Weighted clusters for the SU(5) Heisenberg model on the body-centred cubic lattice

SU(5) spins, each with five colours, sit on the infinite body-centred cubic lattice. Its 3D cell has one site (A), and A(1,0,0) is A shifted by (1,0,0) cells. Each cell's four bonds are equivalent, with J = 1: A–A(1,0,0), A–A(0,1,0), A–A(0,0,1), A–A(1,1,1).
H = Σ J Pᵢⱼ counts each bond once. Pᵢⱼ swaps two sites' colours. Bound the ground-state energy per site, e.

Bounds are rounded outwards (lower ones down, upper ones up), and a tiny safety margin can shift even round values. Gaps and percentages come from the printed numbers.

Let p be the mean of ⟨P⟩ over the bonds. Then e = 4p. The contents of Young diagrams with at most five rows show 8p ≥ −4 on an eight-arm star. Multiplying by 0.5 gives e ≥ −2.0000.

Any state bounds e from above. These repeat a unit along the given cell vectors, perhaps with commuting or disjoint gates on top, so that interval arithmetic can evaluate them on the infinite lattice.
optimized unit | repeated by | e ≤
two unentangled spins | (1,1,0) (1,0,1) (0,1,1) | 10⁻⁶
one 6-site cluster | (2,1,0) (1,1,2) (1,−1,0) | −0.6361
one 6-site cluster joined by three 2-site gates | (2,1,0) (1,1,2) (1,−1,0) | −0.6812

For Anderson's cluster bound, spread one cell's total coupling, 4 for p, over the matching terms in a cluster, to make an operator W. Averaged over its symmetry copies, ⟨W⟩ = e in the ground state, so e ≥ λ for its lowest eigenvalue λ. The weights can be tuned, and other terms added with weights that cancel over equivalent places, since neither changes that average. These are four of 21 clusters tried with tuned weights, each the best trade-off of bound and simplicity in its size range, except III, picked as a weaker contrast:
I, A with two of its eight neighbours: A, A(−1,0,0), A(1,0,0)
II, A with six of its eight neighbours: A, A(0,−1,0), A(0,0,−1), A(1,1,1), A(0,1,0), A(0,0,1), A(−1,−1,−1)
III, a bond with five of its 14 neighbours: A, A(1,0,0), A(−1,0,0), A(2,0,0), A(0,−1,0), A(0,0,−1), A(1,1,1)
IV, A with its eight neighbours: A, A(1,0,0), A(−1,0,0), A(0,1,0), A(0,−1,0), A(0,0,1), A(0,0,−1), A(1,1,1), A(−1,−1,−1)

The table has certified lower bounds on e, with the number of free weights in brackets. The gap is from a row's best bound to the best trial state's energy, relative to 1.4812, that state's depth below the infinite-temperature energy 0.8.
cluster | sites | bonds | equal weights | tuned weights | added pair terms | added three-site terms | gap | seconds
I | 3 | 2 | −4.0001 | none free | none free | not run | 224% | <0.1
II | 7 | 6 | −2.6667 | none free | none free | none free | 134% | 0.1
III | 7 | 6 | −3.3101 | −3.0396 (3) | −3.0241 (5) | −3.0195 (9) | 158% | 0.6
IV | 9 | 8 | −2.0001 | none free | none free | not run | 89% | 0.2

Number the sites of IV from 1 to 9. Equal weights put 0.5 for p on 1–2, 1–3, 1–4, 1–5, 1–6, 1–7, 1–8, 1–9. For the Young diagrams [2,2,2,2,1], [3,2,2,1,1], [3,3,1,1,1], [4,2,1,1,1], [5,1,1,1,1], W's lowest levels are −2.0000, −2.0000, −2.0000, −2.0000, −2.0000, and no other sector goes below the least of them. Interval Cholesky factorization proves W ≥ −2.0001, so e ≥ −2.0001.

No cluster here improves on the −2.0000 worked out above. So −2.0000 ≤ e ≤ −0.6812, which is 0.6812 to 2.0000 below the unentangled state's 0.